Second-order bounds on the dipole moment μ_z of vinyl acetate

Vinyl acetate, C₄H₆O₂, has the SMILES C=COC(C)=O, whose order numbers its heavy atoms. Its heavy atoms are held planar, with these (x, y, z) in Å and their images under x → −x: C1 (0, 0.03, −2.55), C2 (0, 0.57, −1.34), O3 (0, −0.24, −0.22), C4 (0, 0.36, 1.01), C5 (0, −0.68, 2.10), O6 (0, 1.56, 1.17), H on C1 (0, −1.05, −2.70), H on C1 (0, 0.67, −3.43), H on C5 (0.88, −1.32, 2.01), H on C5 (0, −0.19, 3.07). The other hydrogens lie on the outer bisectors, with C–H = 1.09 Å. π means odd in x. Ĥ is the Coulomb Hamiltonian of 8 π electrons (38 more are frozen) in 7 orbitals: π₁² π₂² π₃² π₄² of Hartree–Fock (RHF) in cc-pVDZ, and the 3 virtual π combinations closest to the STO-3G space. Its rounded integrals define a finite-basis problem, not the continuum one. Energies are in Eh, with totals counted from E(RHF) = −304.703 Eh. The Fock levels are π₁ −0.662 (41% on O3), π₂ −0.575 (38% on C5), π₃ −0.498 (58% on O6), π₄ −0.361 (50% on C1), π₅ 0.233 (51% on C4), π₆ 0.305 (43% on C2) and π₇ 0.631 (49% on H). Percentages are uncertified weights of orbitals on atoms (all H together) and, below, of vectors in excitations i → a of the RHF determinant (only the largest are listed).

ψ is the lowest of 490 ¹A′ states (in Cs), and A is the dipole moment μ_z, Σqz over all charges q, about the centre of nuclear charge (in D). Operators are projected on these states. Enclose ⟨A⟩ in ψ with a width quadratic in the error of the trial states φ: Ritz vectors in the Hartree–Fock determinant's Krylov spaces. A sharp floor under the second level may be used. Bounds are rounded outwards. Widths are taken from the printed bounds; other table entries, intermediate steps and diagnostics use unrounded values.

As exceptions, shares of the width and ratios quoted in the text come from the printed numbers. The bound s on the sine of φ's angle to ψ is rounded up.

The one-electron matrix of A has the rounded eigenvalues −9.9, −9.33, −5.33, −4.55, 1.3, 6.84, 12.49, and the frozen electrons add 7.43. Filling the unrounded ones from either end with 4 pairs gives A₋ = −50.8 ≤ A ≤ A₊ = 39.6. The second ¹A′ level (76% π₄ → π₅), rounded down, is β = 0.346. A verified Cholesky factorization of Ĥ − β plus a rank-one term proves that only ψ lies below it (this step needs the whole matrix, and is not timed below). Let E and a be the means in φ, r = (Ĥ − E)φ, σ = ‖r‖ and f = (A − a)φ. By Temple and Eckart, the sine of φ's angle to ψ is at most s = σ/√(σ² + (β − E)²).

For x ⊥ φ, subtracting [Ĥ, |x⟩⟨φ| − |φ⟩⟨x|] from A leaves ⟨A⟩ unchanged since ψ is an eigenstate (the hypervirial theorem). In φ, the mean becomes a′ = a − 2⟨r, x⟩ and the spread ρ = ‖f − Kx‖, where K is Ĥ − E projected off φ. Splitting ψ along and across φ then puts ⟨A⟩ between a′ ∓ 2sρ + s²(A∓ − a′ ∓ 2σ‖x‖), and solving Kx ≈ f removes the term linear in s.

Krylov 6 has E = −0.0571 and σ = 0.006380, so s = 0.006380/√(0.006380² + 0.4031²) ≈ 0.0159. It has a = 0.0105, ‖f‖ = 4.376 and ⟨r, f⟩ = −0.000753. On f, K has mean 0.45982 and root mean square 0.47190, so the best multiple is x = (0.45982/0.47190²) f = 2.06 f, with ρ = 4.376×√(1 − (0.45982/0.47190)²) ≈ 0.98. With x minimizing ρ among m vectors f, Kf, …:
m | ms | ρ | ‖x‖ | a′ | 2sρ | lower | upper
0 | – | 4.38 | 0 | 0.0105 | 0.138 | −0.15 | 0.16
1 | 0.8 | 0.983 | 9.04 | 0.0136 | 0.0311 | −0.031 | 0.055
2 | 4 | 0.449 | 9.66 | 0.0156 | 0.0142 | −0.012 | 0.040
4 | 6 | 0.135 | 9.87 | 0.0172 | 0.00429 | 0.000 | 0.032
8 | 10 | 0.0103 | 9.91 | 0.0181 | 0.000326 | 0.005 | 0.029
16 | 14 | 5.85×10⁻⁵ | 9.91 | 0.0182 | 1.85×10⁻⁶ | 0.005 | 0.029

At m = 8 the bounds are 0.0181 − 0.000326 − 0.000250×(50.82 + 0.13) and 0.0181 + 0.000326 + 0.000250×(39.58 + 0.13). The two terms in ρ are then 2.7% of the width, against 89% at m = 0. The last x is 53% π₄ → π₅, 28% π₄ → π₆ and 8.2% π₂ → π₅, and its largest contributions to a′ − a are −0.0099 (π₄ → π₆), 0.0093 (π₄ → π₅) and 0.0057 (π₃ → π₅).

Diagonalization gives 0.018078, from which these errors are counted. Each row uses the first m within 15% of its best width, and the last column divides its width by 0.0248, the distance from RHF's 0.0429 to the uncertified true 0.0181 (A₋ or A₊ marks a bound no better than that):
φ | dimension | σ | s | error of a | of the last a′ | width at m = 0 | m used | lower | upper | relative width
RHF | 1 | 0.237 | 0.565 | 0.025 | 0.0057 | 41 | 1 | −21 | 17 | 1500
Krylov 2 | 2 | 0.0986 | 0.243 | 0.018 | 0.00094 | 10 | 2 | −3.5 | 2.9 | 260
Krylov 4 | 4 | 0.0215 | 0.0535 | −0.0023 | −4.6×10⁻⁵ | 1.4 | 4 | −0.15 | 0.15 | 12
Krylov 6 | 6 | 0.00638 | 0.0159 | −0.0076 | 7.5×10⁻⁵ | 0.31 | 8 | 0.005 | 0.029 | 0.97
Krylov 8 | 8 | 0.00219 | 0.00543 | −0.0057 | 3.6×10⁻⁶ | 0.098 | 8 | 0.0164 | 0.0194 | 0.12
Krylov 12 | 12 | 0.000185 | 0.000459 | −0.0014 | 2.4×10⁻⁷ | 0.0081 | 16 | 0.018067 | 0.018087 | 0.00081

From Krylov 2 to Krylov 12, s falls 530-fold, the plain width 1200-fold and the corrected one 320000-fold. The RHF value, 0.0429251, is first excluded by Krylov 6, and Krylov 12 proves that correlation in this space lowers ⟨A⟩ by 0.024838 to 0.024859 D. ⟨A⟩ is positive, as Krylov 6 is the first to prove. Of the uncertified shift, −0.0248, changes of occupation (chiefly π₁ −0.013, π₃ −0.041, π₄ −0.061, π₅ +0.055 and π₆ +0.060) supply −0.0829. The other 0.0581 is off-diagonal, A_pq times the density matrix, with its largest terms from π₅–π₆ (2×5.26×0.00952 ≈ 0.10), π₁–π₃ (2×1.64×0.0141 ≈ 0.046) and π₄–π₆ (2×2.27×(−0.0100) ≈ −0.045).

Changing C2–O3 from 1.38 Å (moving its two sides rigidly), with new orbitals, Krylov 12 gives:
C2–O3 | RHF | range | s | m | ρ | a′ | lower | upper
1.20 Å | 1.317 | [−48.9, 38.8] | 0.00052 | 16 | 6.7×10⁻⁵ | 1.229860 | 1.229846 | 1.229870
1.50 Å | −0.647 | [−52.1, 40.2] | 0.00042 | 16 | 2.3×10⁻⁵ | −0.639441 | −0.639450 | −0.639433
1.70 Å | −1.688 | [−54.3, 41.1] | 0.00038 | 16 | 2.0×10⁻⁵ | −1.641316 | −1.641323 | −1.641309

So ⟨A⟩ falls at each step from 1.20 Å to 1.70 Å, and it has opposite signs at 1.38 Å and 1.50 Å.